Bounds from closed walks for the attractive Hubbard model on the tetragonal lattice at n = 1

Spin-½ electrons move on an infinite three-dimensional lattice. The bond vectors, in the lattice basis, are of two types:
  α (in the layers): (1,0,0), (0,1,0), with t = 1
  β (between layers): (0,0,1), with t = 0.5
Each site has six bonds.

  H = −Σ_bonds t T_ij + Σ_sites U d_i,

with T_ij = Σ_σ (c†_iσ c_jσ + h.c.), n_i = n_i↑ + n_i↓ and d_i = n_i↑ n_i↓. Here U = −1. There is n = 1 electron per site, and e is the ground-state energy per site. What do closed walks prove about e and ⟨d⟩?

Bounds are rounded outwards (lower ones down, upper ones up), and a tiny safety margin can shift even round values. Gaps come from the printed bounds, as does the percentage after “at least”, which is rounded down.

The Langer–Mattis bound. The lattice is bipartite, so averaging over particle–hole conjugation makes every ⟨n_iσ⟩ = ½. Then b_iσ = (2n_i,−σ − 1)c_iσ has {b, b†} = 1 and ⟨{c, b†}⟩ = 0, so c and b obey Pauli's principle as two orbitals would. Since d = (c†b + b†c)/4 + n_σ/2, H is quadratic in them apart from U/4 per site, and a level ε of the hopping matrix gives the block [[ε, −0.125], [−0.125, 0]] for each spin. Filling the negative levels gives
  e ≥ −0.25 − avg √(ε² + 0.0625),
where avg is the mean over that matrix's spectrum. The Fermi sea in a staggered potential ±Δ, averaged over its sign, has ⟨d_i⟩ = ¼ + m_i², m_i being its staggered shift of ⟨n_i↑⟩. With |U|m² ≥ 2Δm − Δ²/|U|,
  e ≤ −0.25 + Δ² − avg √(ε² + Δ²).

The band is ε = −2 cos k₁ − 2 cos k₂ − cos k₃. Let w count the walks of j steps to each site, weighted by the product of their t. Then Σw², averaged over the start, is M_2j = avg ε^2j.
  From the origin, by j:
    1: 1 on (−1,0,0), (0,−1,0), (0,1,0), (1,0,0); 0.5 on (0,0,−1), (0,0,1). Σw² = 4.5.
    2: 4.5 on (0,0,0); 2 on (−1,−1,0), (−1,1,0), (1,−1,0), (1,1,0); 1 on (−2,0,0), (−1,0,−1), (−1,0,1), (0,−2,0), (0,−1,−1), (0,−1,1), (0,1,−1), (0,1,1), (0,2,0), (1,0,−1), (1,0,1), (2,0,0); 0.25 on (0,0,−2), (0,0,2). Σw² = 48.375.
    3: 10.5 on 4 sites; 6.375 on (0,0,−1), (0,0,1); 3 on 16 sites; 1.5 on 8 sites; 1 on 4 sites; 0.75 on 8 sites; 0.125 on (0,0,−3), (0,0,3). Σw² = 692.8125.
    4: 48.375 on (0,0,0); 30 on 4 sites; 19.5 on 8 sites; 19 on 4 sites; 6.25 on (0,0,−2), (0,0,2); 6 on 20 sites; 4 on 8 sites; 3 on 8 sites; 2 on 8 sites; 1.5 on 8 sites; 1 on 4 sites; 0.5 on 8 sites; 0.0625 on (0,0,−4), (0,0,4). Σw² ≈ 11480.
Carried on to j = 6, this gives M_2 = 4.5, M_4 = 48.375, M_6 = 692.8125, M_8 ≈ 11480, M_10 ≈ 207670 and M_12 ≈ 3979400. Numbers marked ≈ are rounded from exact fractions, which the later steps use.

In x = ε², the square root has negative even derivatives and positive odd ones. So Gauss's quadrature overestimates its mean, and Radau's, with an extra node at x = 0, underestimates it.
  One Gauss node, at M_2: e ≥ −0.25 − √(4.5 + 0.0625) ≥ −2.3861.
  One Radau node, at M_4/M_2 = 10.75 with weight M_2²/M_4 = 18/43, and Δ = 0.3: −0.25 + 0.09 − (25/43) × 0.3 − (18/43)√(10.75 + 0.09) gives e ≤ −1.7126.
More nodes are zeros of the orthogonal polynomials P_(j+1) = εP_j − a_j P_(j−1), with a_j = 4.5, 6.25, 1843/300, ≈6.4457, ≈6.1834, ≈6.1344. An equation with ≈ has rounded coefficients, and the nodes solve the exact one. Each sum is of weight × square root, and its bound is certified from unrounded values.
  Gauss, to M_6: 600x² − 10136x + 16587 = 0 at 1.83598 and 15.05735; 0.79851 × 1.37785 + 0.20149 × 3.88843 ≈ 1.88371, so e ≥ −2.1338.
  Radau, to M_8, Δ = 0.23: x² − 23.339x + 96.936 ≈ 0 at 5.40520 and 17.93378; 0.41559 × 0.23000 + 0.47737 × 2.33626 + 0.10704 × 4.24107 ≈ 1.66481, so e ≤ −1.8619.
  Gauss, to M_10: x³ − 29.522x² + 201.39x − 170.94 ≈ 0 at 0.98674, 8.76016 and 19.77544; 0.63813 × 1.02432 + 0.29829 × 2.97030 + 0.06358 × 4.45398 ≈ 1.82284, so e ≥ −2.0729.
  Radau, to M_12, Δ = 0.19: x³ − 35.657x² + 344.56x − 765.58 ≈ 0 at 3.16845, 11.52760 and 20.96071; 0.32280 × 0.19000 + 0.44247 × 1.79013 + 0.19316 × 3.40054 + 0.04157 × 4.58223 ≈ 1.70074, so e ≤ −1.9146.
Walks of 16 steps give −2.0502 ≤ e ≤ −1.9400, and of 24 steps give −2.0333 ≤ e ≤ −1.9622, and of 32 steps give −2.0275 ≤ e ≤ −1.9712, in 0.1 s. By Radau's rule the lower formula is at most −2.0186.

Anderson's bound instead spreads one cell of H − μN over equivalent terms of an operator h on the sites 011 101 110 111 121 211, numbered from 1, and takes its lowest level over all particle numbers. Sites are named by position, so 100 is the site at (1,0,0). The best weights, at μ = −0.5, round to
  h = −2(T_14 + T_24 + T_45 + T_46)/4 − 0.5 T_34 − d_4 + 0.5 n_4.
With 0, 1, 2, … electrons the lowest levels are about 0.00, −0.90, −2.000, −2.000, −2.000, −2.000, −2.000, −2.000, −2.000, −2.000, −2.000, −0.90, 0.00. The proved minimum gives e ≥ −2.0001 − 0.5 = −2.5001.
Below, U varies, and the best bounds' gap is relative to U/2 minus the upper bound.
U | Langer–Mattis | cluster | upper bound | gap
−0.25 | −1.8108 | −2.2995 | −1.7774 | 2.0%
−0.5 | −1.8793 | −2.3646 | −1.8416 | 2.4%
−1 | −2.0275 | −2.5001 | −1.9712 | 3.8%
−2 | −2.3592 | −2.7913 | −2.2391 | 9.7%
−4 | −3.1108 | −3.4495 | −2.8752 | 27%
The cluster is better in no row. At large |U| the two formulas tend to U/2 − 9/|U| and U/2 − 4.5/|U|.

At U = −1, a Hartree–Fock state with no appreciable local spins and about equal densities on all sites improves the upper bound to −1.9826, so at least 20% of the gap between the two 32-step bounds lies on the upper side. Thus −2.0275 ≤ e ≤ −1.9826. The lower bound comes from walks of 32 steps, by a separate certificate that is not shown. Since e is concave in U with slope ⟨d⟩, the chord to U = 0 gives ⟨d⟩ ≥ (−1.7462 + 1.9826)/1 ≥ 0.236, no better than the obvious ¼, and that to U = −4 gives ⟨d⟩ ≤ (−1.9826 + 3.1108)/3 ≤ 0.377. The bound −1.7462 at U = 0 is from the same Gauss rule. Uncertified, the 32-step lower bound's slope is 0.310, and the best trial state has 0.250.